Weighted clusters for a compass–Heisenberg-type model on a partly bond-decorated hyperhoneycomb lattice, K = (1, 1), J = 0.2

Spins 1/2 with Pauli matrices σ = (X, Y, Z) sit on the infinite hyperhoneycomb lattice with an extra site on each bond of one kind. Its 3D cell has six sites (A1 to A4, B1, B2), and A2(0,1,0) is A2 shifted by (0,1,0) cells. Each cell's eight bonds form two symmetry classes:
class 1, K₁ = 1: x-bonds A1–B1, A2–B2; y-bonds A3–B1, A4–B2 (making three-site paths)
class 2, K₂ = 1: z-bonds A1–A2, A1–A2(0,1,0), A3–A4(0,0,1), A3–A4(−1,0,1) (original bonds, making chains)
H = Σ K σᵞᵢσᵞⱼ + J Σ σᵢ·σⱼ counts each bond once, with J = 0.2. Here γ is the bond's own axis. Bound the ground-state energy per site, e.

Bounds are rounded outwards (lower ones down, upper ones up). Unless stated otherwise, gaps and percentages come from the printed numbers.

Let k₁, k₂ be the means of ⟨σᵞσᵞ⟩ over each class and c₁, c₂ those of ⟨σ·σ⟩ over each class. Then e = (2/3)k₁ + (2/3)k₂ + (2/15)c₁ + (2/15)c₂. A symmetry that permutes the bonds' axes permutes X, Y and Z with them, by a rotation that includes time reversal if the permutation is odd. One bond is diagonal in Bell states, with levels −1.6, −0.8, 1.2, 1.2. Term by term, e ≥ −(4/3) × 1.6 > −2.1334.

Any state bounds e from above. These repeat a unit along the given cell vectors, perhaps with commuting or disjoint gates on top, so that interval arithmetic can evaluate them on the infinite lattice.
optimized unit | repeated by | e ≤
six unentangled spins | (1,0,0) (0,1,0) (0,0,1) | −0.9547
six spins with 8 commuting gates exp(−iθSᶻSᶻ), one a bond, in local axes | (1,0,0) (0,1,0) (0,0,1) | −1.1695
one 12-site cluster | (1,1,−2) (1,0,0) (0,1,0) | −1.1502
one 12-site cluster joined by one 4-site, two 3-site and one 2-site gate | (1,1,−2) (1,0,0) (0,1,0) | −1.1889

For Anderson's cluster bound, spread one cell's total couplings, 4 for k₁, 4 for k₂, 0.8 for c₁ and 0.8 for c₂, over the matching terms in a cluster, to make an operator W. Averaged over its symmetry copies, ⟨W⟩ = 6e in the ground state, so e ≥ λ/6 for its lowest eigenvalue λ. The weights can be tuned, and other terms added with weights that cancel over equivalent places, since neither changes that average. These are six of 45 clusters tried with tuned weights, each the best trade-off of bound and simplicity in its size range, except V, picked as a weaker contrast:
I, A1 with its three neighbours and one further site: A1, B1, A3, A2, A2(0,1,0)
II, a class-2 bond with its four neighbours and one further site: A1, A2, B1, B2, A1(0,−1,0), A2(0,1,0), A3
III, a class-2 bond with its four neighbours and three further sites: A1, A2, B1, B2, A1(0,−1,0), A2(0,1,0), A3, A4, B1(0,−1,0)
IV, A1 with its three neighbours and seven further sites: A1, B1, A3, A2, A2(0,1,0), B2, B2(0,1,0), A1(0,1,0), A1(0,−1,0), A4, A4(0,1,0)
V, B1 with its two neighbours and eight further sites: B1, A1, A3, A2, A2(0,1,0), A4(0,0,1), A4(−1,0,1), A1(0,1,0), A1(0,−1,0), A3(1,0,0), A3(−1,0,0)
VI, A1 with its three neighbours and nine further sites: A1, B1, A3, A2, A2(0,1,0), B2, B2(0,1,0), A1(0,1,0), A1(0,−1,0), A4, A4(0,1,0), B1(0,1,0), B1(0,−1,0)

The table has certified lower bounds on e, with the number of free weights in brackets. The gap is from a row's best bound to the best trial state's energy, relative to that energy's magnitude, 1.1889.
cluster | sites | bonds by class | equal weights | tuned weights | added pair terms | added four-site terms | gap | seconds
I | 5 | 2+2 | −1.4489 | −1.3109 (2) | −1.3068 (5) | none free | 9.9% | 0.1
II | 7 | 3+3 | −1.3789 | −1.2669 (8) | −1.2315 (35) | not run | 3.6% | 0.5
III | 9 | 5+3 | −1.4002 | −1.2418 (12) | −1.2183 (70) | not run | 2.5% | 8
IV | 11 | 6+4 | −1.4255 | −1.2312 (8) | −1.2092 (44) | not run | 1.7% | 8
V | 11 | 2+8 | −1.4226 | −1.2958 (2) | −1.2352 (7) | not run | 3.9% | 1
VI | 13 | 8+4 | −1.3696 | −1.2219 (10) | −1.2065 (69)* | not run | 1.5% | 60
A * marks a search that stopped early. On VI, tuned weights close 82% of the gap from −1.3696 and added pair terms 8.5%. The 9 sites of III beat the 11 of V by 0.0169.

Number the sites of VI from 1 to 13. Each row's terms share its weight evenly.
for | terms | equal weight | mean in a ground state of that W | tuned weight
k₁ | 1–2 | 0.5 | −0.221 | 1.24
k₁ | 2–3 | 0.5 | −0.960 | 0.33
k₁ | 4–6, 5–7 | 1 | −0.233 | 1.63
k₁ | 6–10, 7–11 | 1 | −0.955 | 0.45
k₁ | 8–12, 9–13 | 1 | −0.537 | 0.35
k₂ | 1–4, 1–5 | 2 | −0.877 | 2.91
k₂ | 4–9, 5–8 | 2 | −0.817 | 1.09
c₁ | 1–2 | 0.1 | −0.473 | 0.3
c₁ | 2–3 | 0.1 | −2.914 | 0.03
c₁ | 4–6, 5–7 | 0.2 | −0.494 | 0.4
c₁ | 6–10, 7–11 | 0.2 | −2.898 | 0.04
c₁ | 8–12, 9–13 | 0.2 | −1.925 | 0.03
c₂ | 1–4, 1–5 | 0.4 | −1.346 | 0.56
c₂ | 4–9, 5–8 | 0.4 | −1.437 | 0.24
Equal weights let k₁ be −0.960 on 2–3 but −0.221 on the equivalent 1–2. Tuning gives these two terms the weights 0.33 and 1.2, and both means become −0.553 in a mixture of the tuned W's lowest states. With these rounded weights, interval Cholesky factorization proves W ≥ −7.3316, so e ≥ −1.2220. The table's −1.2219 comes from a separate certificate, with the weights tuned to seven decimals.

That optimum still tells apart operators that the lattice makes equivalent. Added terms equalize the sets (a), (b) and (c) in turn, each the best of up to four tried, using nine of the 59 further free weights.
set | added terms | mean just before its turn | weight
(a) | X₁X₃ | 0.268 | 0.11
(a) | Y₁Y₃ | 0.117 | −0.11
(a) | X₄X₁₀, X₅X₁₁ | 0.272 | 0.1
(a) | Y₄Y₁₀, Y₅Y₁₁ | 0.120 | −0.1
(b) | Z₁Z₁₀, Z₁Z₁₁ | −0.509 | 0.39
(b) | Z₃Z₄, Z₃Z₅ | −0.532 | −0.01
(b) | Z₈Z₁₁, Z₉Z₁₀ | −0.602 | −0.38
(c) | Z₁Z₂ | −0.728 | −0.35
(c) | Z₂Z₃ | −0.701 | 0.38
(c) | Z₄Z₆, Z₅Z₇ | −0.729 | −0.48
(c) | Z₆Z₁₀, Z₇Z₁₁ | −0.701 | 0.57
(c) | Z₈Z₁₂, Z₉Z₁₃ | −0.769 | −0.12
The 14 earlier weights are now 1.38, 0.4, 1.54, 0.57, 0.11, 2.94, 1.06, 0.39, −0.08, 0.55, −0.15, 0.09, 0.58, 0.22. With this rounding, W ≥ −7.2584, so e ≥ −1.2098, a gain of 0.0122. With unrounded weights, the three steps bring 55%, 27% and 18% of the gain. The table's −1.2065 comes from a separate certificate, with all 69 free weights tuned to seven decimals.

The best lower bound is the table's entry for VI with added pair terms, whose certificate isn't printed. So −1.2065 ≤ e ≤ −1.1889, which is 0.2342 to 0.2518 below the unentangled state's −0.9547. Diagonalizing 12 sites with periods (1,1,0) (1,0,−1) (1,−1,0) gives an uncertified −1.2099, which the lower bound rules out for the infinite lattice.
uncertified mean | optimum of cluster VI | best trial state | difference × coefficient in e
k₁ | −0.5194 | −0.4734 | 0.0307
k₂ | −0.7091 | −0.7504 | −0.0275
c₁ | −1.7326 | −1.7847 | −0.0069
c₂ | −1.1714 | −1.0136 | 0.0210
The last column adds up to 0.0173, which differs from cluster VI's gap of 0.0176 as its optimum's means are only approximate.

Retuning cluster IV, without added terms, at other values of J gives these bounds, beside its uncertified means:
J | e ≥ | k₁ | k₂ | c₁ | c₂
−0.4 | −1.0014 | −0.59 | −0.53 | 0.62 | 0.33
−0.2 | −0.8979 | −0.56 | −0.67 | 0.65 | −0.09
0 | −0.8708 | −0.63 | −0.67 | −0.63 | −0.67
0.4 | −1.6318 | −0.56 | −0.66 | −1.78 | −1.28
0.6 | −2.0443 | −0.57 | −0.62 | −1.79 | −1.33
1 | −2.8837 | −0.58 | −0.58 | −1.80 | −1.37
Used as a trial state at another J, the original ground state has energy e + ((2/3)c₁ + (2/3)c₂)(J − 0.2), which can't be below that row's bound. Since e ≤ −1.1889, J = 1 gives (2/3)c₁ + (2/3)c₂ ≥ (−2.8837 + 1.1889)/0.8 ≥ −2.119 and J = 0 gives (2/3)c₁ + (2/3)c₂ ≤ (−0.8708 + 1.1889)/(−0.2) ≤ −1.590.